Does a stack of four dielectric layers reflect at every angle up to 90°?

An infinite stack of period 1 has thicknesses d = 0.1, 0.2, 0.1 and 0.6 and permittivities ε = 8, 10, 8 and 16. Let ν be the period over the vacuum wavelength, and λ = (2πν)². Light that has angle θ in vacuum obeys −(p u′)′ = λ w u, with p = 1 and w = ε − sin²θ for TE waves, or p = 1/ε and w = 1 − sin²θ/ε for TM waves. The first gap runs from ν₁ to ν₂. Is any frequency in it for both polarizations and all θ ≤ 90°?

Bounds are rounded outwards (lower ones down, upper ones up). Percentages come from the printed numbers.

As θ grows w falls, so by min–max every edge rises, and only ν₂ at 0° and ν₁ at 90° matter. At 0° the two polarizations have the same bands, so start there with TE. The edges are the two lowest antiperiodic eigenvalues λⱼ = 1/xⱼ, and by Hadamard's theorem the period's transfer matrix has (2 + tr T)/4 = Π(1 − λxⱼ). A layer with r = d/p, m = wd and φ² = λrm multiplies (u, pu′) by [[cos φ, r sin φ/φ], [−λm sin φ/φ, cos φ]]. The running product T is a power series with exact rational coefficients, shown here cut short and rounded:

through layer | r | m | T₁₁ | T₁₂ | T₂₁ | T₂₂
1 | 0.1 | 0.8 | 1 − 0.04λ + 0.00026667λ² | 0.1 − 0.0013333λ | −0.8λ + 0.010667λ² | 1 − 0.04λ + 0.00026667λ²
2 | 0.2 | 2 | 1 − 0.4λ + 0.027733λ² | 0.3 − 0.042667λ | −2.8λ + 0.384λ² | 1 − 0.44λ + 0.030933λ²
3 | 0.1 | 0.8 | 1 − 0.72λ + 0.086133λ² | 0.4 − 0.1λ | −3.6λ + 0.82667λ² | 1 − 0.72λ + 0.086133λ²
4 | 0.6 | 9.6 | 1 − 5.76λ + 6.1117λ² | 1 − 2.26λ | −13.2λ + 27.323λ² | 1 − 7.44λ + 8.1885λ²

The full, unrounded product has
(2 + tr T)/4 ≈ 1 − 3.3 λ + 3.575067 λ² − 1.546858 λ³ + 0.3583183 λ⁴ − 0.05161806 λ⁵ + …

The xⱼ are the Green's operator's eigenvalues, all positive, and Newton's identities give its traces sₙ = Σ xⱼⁿ:
s₁ = Σr Σm/4 = 1×13.2/4 = 3.3
s₂ ≈ 3.3 s₁ − 3.575067 × 2 ≈ 3.739866
s₃ ≈ 3.3 s₂ − 3.575067 s₁ + 1.546858 × 3 ≈ 5.184411
s₄ ≈ 3.3 s₃ − 3.575067 s₂ + 1.546858 s₁ − 0.3583183 × 4 ≈ 7.409643
s₅ ≈ 3.3 s₄ − 3.575067 s₃ + 1.546858 s₂ − 0.3583183 s₁ + 0.05161806 × 5 ≈ 10.77789

Since x₁ ≤ s₁, ν₁ ≥ 0.0876 (Lyapunov, Krein). The ratio sₙ/sₙ₋₁ bounds x₁ from below, being a weighted mean of the xⱼ. Likewise the roots of (s₃ − xs₂)(s₅ − xs₄) = (s₄ − xs₃)² are Ritz values, and bound x₁ and x₂ from below. From these s₂ to s₅, x² − 2.27291x + 1.16957 ≈ 0, so x₁ ≥ 1.4856 and x₂ ≥ 0.787. Each leaves less of s₅ for the other: x₁⁵ + x₂⁵ ≤ s₅, with x₂ ≤ x₁, gives x₁ ≤ 1.5998 and x₂ ≤ 1.29. The exact traces confirm all four. Without rounding, in terms of ν = 1/(2π√x), and ending at other traces, against a true gap of about 0.021268 (uncertified, from the roots of 2 + tr T):

last trace | ν₁ | ν₂ | share of the gap proved
1 | ≥ 0.0876 | ≥ 0.123 | none
2 | [0.114, 0.150] | ≥ 0.136 | none
3 | [0.120, 0.136] | ≥ 0.136 | none
4 | [0.1239, 0.1329] | [0.137, 0.370] | 19.3%
5 | [0.1258, 0.1306] | [0.140, 0.180] | 44.2%
6 | [0.12754, 0.12847] | [0.1459, 0.1528] | 82.0%
7 | [0.127902, 0.127999] | [0.14867, 0.14965] | 97.2%
8 | [0.1279401, 0.1279494] | [0.14914, 0.14927] | 99.6%
9 | [0.1279437, 0.1279446] | [0.149202, 0.149219] | 99.95%

For TM at 90°:

through layer | r | m | T₁₁ | T₁₂ | T₂₁ | T₂₂
1 | 0.8 | 0.0875 | 1 − 0.035λ + 0.00020417λ² | 0.8 − 0.0093333λ | −0.0875λ + 0.0010208λ² | 1 − 0.035λ + 0.00020417λ²
2 | 2 | 0.18 | 1 − 0.39λ + 0.024446λ² | 2.8 − 0.34333λ | −0.2675λ + 0.033871λ² | 1 − 0.359λ + 0.022224λ²
3 | 0.8 | 0.0875 | 1 − 0.639λ + 0.067893λ² | 3.6 − 0.73787λ | −0.355λ + 0.078379λ² | 1 − 0.639λ + 0.067893λ²
4 | 9.6 | 0.5625 | 1 − 6.747λ + 6.8278λ² | 13.2 − 25.232λ | −0.9175λ + 1.9026λ² | 1 − 5.364λ + 5.2457λ²

The full, unrounded product has
(2 + tr T)/4 ≈ 1 − 3.02775 λ + 3.018394 λ² − 1.202047 λ³ + 0.2563195 λ⁴ − 0.03399463 λ⁵ + …

s₁ = Σr Σm/4 = 13.2×0.9175/4 = 3.02775
s₂ ≈ 3.02775 s₁ − 3.018394 × 2 ≈ 3.130482
s₃ ≈ 3.02775 s₂ − 3.018394 s₁ + 1.202047 × 3 ≈ 3.945515
s₄ ≈ 3.02775 s₃ − 3.018394 s₂ + 1.202047 s₁ − 0.2563195 × 4 ≈ 5.111225
s₅ ≈ 3.02775 s₄ − 3.018394 s₃ + 1.202047 s₂ − 0.2563195 s₁ + 0.03399463 × 5 ≈ 6.723281

From these s₂ to s₅, x² − 2.03155x + 0.927743 ≈ 0, so x₁ ≥ 1.3383 and x₂ ≥ 0.693. Then x₁ ≤ 1.4569 and x₂ ≤ 1.20. The exact traces confirm all four. Without rounding, in terms of ν = 1/(2π√x), and ending at other traces, against a true gap of about 0.01989:

last trace | ν₁ | ν₂ | share of the gap proved
1 | ≥ 0.0914 | ≥ 0.129 | none
2 | [0.119, 0.157] | ≥ 0.142 | none
3 | [0.126, 0.142] | ≥ 0.142 | none
4 | [0.1297, 0.1396] | [0.143, 0.404] | 17.1%
5 | [0.1318, 0.1376] | [0.145, 0.192] | 37.2%
6 | [0.1339, 0.1353] | [0.1508, 0.1587] | 77.9%
7 | [0.13446, 0.13461] | [0.1538, 0.1550] | 96.5%
8 | [0.134523, 0.134538] | [0.15433, 0.15449] | 99.5%
9 | [0.1345291, 0.1345306] | [0.154409, 0.154428] | 99.9%

So ν₁ at 90° lies in [0.1345291, 0.1345306] for TM, and nine traces likewise put it in [0.13234, 0.13235] for TE, against [0.149202, 0.149219] for ν₂ at 0°. Hence 0.1345306 < ν < 0.149202 is in the gap throughout, which is 69% of the gap proved at 0°.